A screened interlayer exciton

For layers 0.5 apart with screening length r₀ = 3, the attraction is modelled as v = ∫₀^∞ e^(−t) dt/√(r² + 0.25 + 9t²). In excitonic units the relative motion in the continuum plane has H = −½∇² + V, with V = −v. Enclose E, the lowest level with angular momentum m = 1.

Bounds are rounded outwards (lower ones down, upper ones up), and coefficients so as to lower each tangent and raise the parabola. Gaps and percentages come from the printed numbers.

On radial functions, with measure r dr, H = −½(d²/dr² + (1/r)d/dr) + 0.5/r² + V. Near 0, v ≈ 0.6846, and far out v ≈ 1/r − 9.125/r³. Since V ≥ −1/r, the Coulomb level with no nodes, n = 3/2, gives E ≥ −1²/(2·1.5²) = −2/9. V is convex in 1/r, so it lies above its tangent at r = 3.9, −0.0513 − 0.6034/r. Hence E ≥ −0.0513 − 0.6034²/(2·1.5²) ≥ −0.1323. V is concave in r², so it lies below the parabola −0.2126 + 0.001846r² that touches at r = 5.8. Its frequency is ω = √0.003692, so E ≤ −0.2126 + 2ω ≤ −0.091.

The positive function ψ = r (r + 1.5)^(0.705) exp(−0.492r) has
  Hψ/ψ = V − 0.121032 + 0.033/r + 1.05186/(r + 1.5) + 0.1039875/(r + 1.5)².
Interval arithmetic shows that this exceeds −0.122 everywhere, so by Barta's theorem E does too.
Some values, each from the unrounded v:
r | r·v | V | tangent | parabola | Hψ/ψ
0.2 | 0.133 | −0.663 | −3.07 | −0.213 | 0.0355
0.5 | 0.293 | −0.587 | −1.26 | −0.212 | −0.0898
1 | 0.466 | −0.466 | −0.655 | −0.211 | −0.117
3 | 0.747 | −0.249 | −0.252 | −0.196 | −0.120
4 | 0.808 | −0.202 | −0.202 | −0.183 | −0.120
5 | 0.849 | −0.170 | −0.172 | −0.166 | −0.120
8 | 0.917 | −0.115 | −0.127 | −0.0945 | −0.120
10 | 0.939 | −0.0939 | −0.112 | −0.0280 | −0.119
30 | 0.991 | −0.0330 | −0.0714 | 1.45 | −0.119

Temple's E ≥ ⟨H⟩ − variance/(ρ − ⟨H⟩) needs a floor ρ under all but one level of m = 1. The tangent at r = 7.8, with n = 5/2, gives −0.0151 − 0.7961²/(2·2.5²) ≥ −0.0659. That is used as ρ. The trial φ = r (1 + 0.53r)exp(−0.53r) has Hφ = r (0.5618 − 0.0744385r)exp(−0.53r) + Vφ, so ⟨H⟩ ≈ 0.07023 − 0.19007 = −0.11984, the first term being kinetic, with variance 1.70e-5. Subtracting 1.70e-5/0.0539 gives E ≥ −0.1202.

Lehmann's and Ritz's bounds from r (1 + αr)exp(−αr), with a geometric sequence of α chosen afresh in each row. The moments (uncertified) are Ritz's, and the variance is that of the mixture with the highest Temple bound. Gaps are relative to the binding at the best upper bound.
functions | first α | ratio | ⟨r⟩ | ⟨v⟩ | variance | lower | upper | gap/binding | seconds, given the α
1 | 0.53 | – | 5.09 | 0.190 | 1.7e-5 | −0.12016 | −0.11984 | 0.0027 | 0.006
2 | 0.46 | 1.3 | 5.13 | 0.190 | 3.1e-6 | −0.119927 | −0.119871 | 4.7e-4 | 0.007
3 | 0.54 | 1.2 | 5.12 | 0.190 | 3.6e-7 | −0.1198799 | −0.1198749 | 4.2e-5 | 0.01
5 | 0.5 | 1.3 | 5.12 | 0.190 | 5.8e-8 | −0.1198782 | −0.1198770 | 1.0e-5 | 0.01
8 | 0.5 | 1.3 | 5.12 | 0.190 | 1.7e-9 | −0.119877099 | −0.119877081 | 1.5e-7 | 0.01

So −0.119877099 ≤ E ≤ −0.119877081. Half of the variance comes from r < 1.2 with one function, and from r < 13 with 8. Relative to the binding energy, the earlier lower bounds fall short of the best upper one by 85% (Coulomb), 10% (tangent) and 1.8% (Barta).

Some low levels:
m, level | tangent | parabola | lower | upper
0, 1 | −0.3434 | −0.2029 | −0.26590 | −0.26589
1, 1 | −0.1323 | −0.091 | −0.11988 | −0.11987
0, 2 | −0.1323 | −0.0488 | −0.08993 | −0.08991
2, 1 | −0.0659 | −0.0488 | −0.06284 | −0.06283
1, 2 | −0.0659 | −0.0295 | −0.05525 | −0.05524
0, 3 | −0.0659 | −0.01948 | −0.04497 | −0.04496
So 2p lies at least 0.0299 below 2s, with which 1/r makes it degenerate. The first two s levels' upper bounds give binding energies in the ratio 3.0, against 9 for 1/r.